Si–D stretches of bromofluorosilane, deuterated, with 2 quanta

In bromofluorosilane (SMILES F[SiH2]Br), take 2 Si–D bonds that share their Si atom (with D in place of H), and no other motion. With Δrᵢ a bond's extension and Morse parameters a = 1.47 Å⁻¹, let xᵢ = aᵢΔrᵢ ∈ ℝ, pᵢ = −i∂/∂xᵢ and yᵢ = 1 − exp(−xᵢ). Masses, angles and B3LYP/def2-SVP force constants, rounded, give in cm⁻¹

H = 19.4(p₁² + p₂²) − 1.04p₁p₂ + 34900(y₁² + y₂²) + 520y₁y₂.

With eigenvalues E₀ ≤ E₁ ≤ … counted by multiplicity, enclose the cluster E₃ to E₅, in which the bonds share 2 quanta. All claims are about this model, not about experiment.

Bounds, including derived ones and the highest Ritz value, are rounded outwards (lower ones down, upper ones up), and the fraction paid for each cross term is rounded up. Percentages come from the printed numbers.

Uncoupled, the Morse levels are 1645.673(v + ½) − 19.4(v + ½)². In products of those states the cluster's diagonal energies are 4811.3 for |20⟩, |02⟩; 4850.4 for |11⟩. Moving one quantum gives elements such as ⟨20|H|11⟩ = −21.3; for harmonic bonds 1 and 2 with a single quantum it would be −0.52·42.41 + 260/42.41 = −15.9, where 42.41 is √(34900/19.4). The eigenvalues of this block are the usual local-mode estimate, and are not bounds.

To count levels, pay for each cross term out of its two squares (2|ab| ≤ a² + b²). That leaves 0.973 of the pᵢ² terms and 0.992 of the yᵢ² terms, so H is at least a sum of Morse oscillators with levels 1616.798(v + ½) − 18.8762(v + ½)². It gives E₃ ≥ 4727.6, which is 66.3 too low. But it has just 6 states with at most 2 quanta, and the lowest of the others, |03⟩, proves E₆ ≥ 6231.2.

That is 1364 above the highest Ritz value in those 6 products, 4866.87, so Temple's inequality, with that Ritz vector's variance, gives E₅ ≥ 4864.83. For the other levels it would divide by spacings inside the cluster. Lehmann's method needs only the outer gap: if (H − λ)(H − 6231.2) is negative on a j-dimensional space, then E_(6−j) > λ. The table gives the distance between Lehmann's and Ritz's bounds before rounding (but with their floating-point margins), for three levels and for the widest in the cluster, which is also given relative to the cluster's spread of 72.1.

quanta in the basis | functions | E₀ | E₃ | E₅ | widest | widest/spread | time
≤ 2 | 6 | 0.0080 | 1.7 | 2.0 | 2.0 | 2.8% | 20 ms
≤ 4 | 15 | 1.5×10⁻⁵ | 0.18 | 0.080 | 0.18 | 0.25% | 20 ms
≤ 6 | 28 | 1.1×10⁻⁷ | 0.00043 | 0.00050 | 0.00050 | 0.00069% | 30 ms
≤ 8 | 45 | 2.2×10⁻⁸ | 4.1×10⁻⁶ | 4.8×10⁻⁶ | 5.0×10⁻⁶ | 6.9×10⁻⁶% | 40 ms

The best enclosures are 1635.80722 ≤ E₀ ≤ 1635.80723 and the following. The last column is the Ritz state's weight on products with all quanta in one bond, uncertified.

level | enclosure | block's eigenvalue | which is | weight
E₃ | [4793.88952, 4793.88954] | 4794.604 | too high | 0.77
E₄ | [4810.93515, 4810.93517] | 4811.643 | too high | 1.00
E₅ | [4865.98934, 4865.98936] | 4866.684 | too high | 0.23

The same calculation encloses the lower clusters. The lowest 2 levels of a cluster span [30.738, 30.739] with 1 quantum and [17.045, 17.046] with 2. So for these Si–D bonds the span provably shrinks from 1 to 2 quanta.

Gaps and ratios use the printed bounds unless stated. Intermediate decimals and uncertified values are each rounded from full precision.